Six spin-polarized electrons in a three-dimensional parabolic dot

N = 6 spin-polarized electrons have H = Σ½(pᵢ² + rᵢ²) + ΣV(rᵢⱼ) on ℝ³, in oscillator units, with V = 0.5/r for each of 15 pair distances r. This is Hooke's atom with ω = 4 in atomic units. E is the ground-state energy.

Bounds are rounded outwards (lower ones down, upper ones up), and the constants in the Onsager bound in the safe direction. Gaps come from the printed numbers.

Filling shells gives 1 × 1.5 + 3 × 2.5 + 2 × 3.5 = 16 for V = 0, of which 14.5 is internal. Keeping fractions x of the internal kinetic energy and y of the trap leaves 14.5√(xy).

Tangent: convexity in r² gives 1/r ≥ 3/(2 × 2.55) − r²/(2 × 2.55³). Over 15 pairs that uses 6 × 0.5/2.55³ = 0.18093 of the trap, so E ≥ 1.5 + 14.5√0.81907 + 11.25/2.55, at least 19.03.

Pairs: give them 0.05 of the kinetic energy and 0.24 of the trap, as 0.1p²/6 + 0.24r²/12 + 0.5/r each. Its levels are certified to be at least 0.3617 in odd states. So E ≥ 1.5 + 14.5√(0.95 × 0.76) + 15 × 0.3617 ≥ 19.24. Giving them everything, as Hall and Post do, yields 17.80.

Onsager: centre a countercharge 6 on the centre of mass, ρ = 0, filling a ball of radius 2.55. Its potential is at least 9(1 − ρ²/19.5075)/2.55, and its self-energy is 21.6/2.55. Spreading each electron in a ball of radius 2.55/∛6 costs at most 0.9∛6/2.55. As field energy is positive, ΣV + 0.18093 × ½Σρᵢ² ≥ 0.5 × (12.705 − 3.849) up to rounding, so E ≥ 1.5 + 14.5√0.81907 + 4.428, at least 19.05.

From above, average the C(6, 2) determinants of least quanta at internal frequency Ω. By relative quanta q, with 1/r in units of √(Ω/2π):
q | pairs | ⟨1/r⟩ | product
1 | 12 | 4/3 | 16.000
3 | 3 | 1 | 3.000
The sum is 19.000, so the energy is 1.5 + 7.25(Ω + 1/Ω) + 3.790√Ω, and Ω = 0.88 gives E ≤ 19.68.

Relative to the shift 19.68 − 16, the gaps are 18% for the tangent, 12% for pairs and 17% for Onsager, so 19.24 ≤ E ≤ 19.68.

For other N:
N | free | tangent point | tangent bound | radius | Onsager | Ω | upper
3 | 6.5 | 2.3 | 7.15 | 2.4 | 7.09 | 0.93 | 7.29
5 | 12.5 | 2.45 | 14.58 | 2.45 | 14.54 | 0.9 | 15.01
7 | 19.5 | 2.6 | 23.66 | 2.55 | 23.77 | 0.87 | 24.56
12 | 39 | 2.8 | 51.14 | 2.75 | 52.19 | 0.83 | 53.92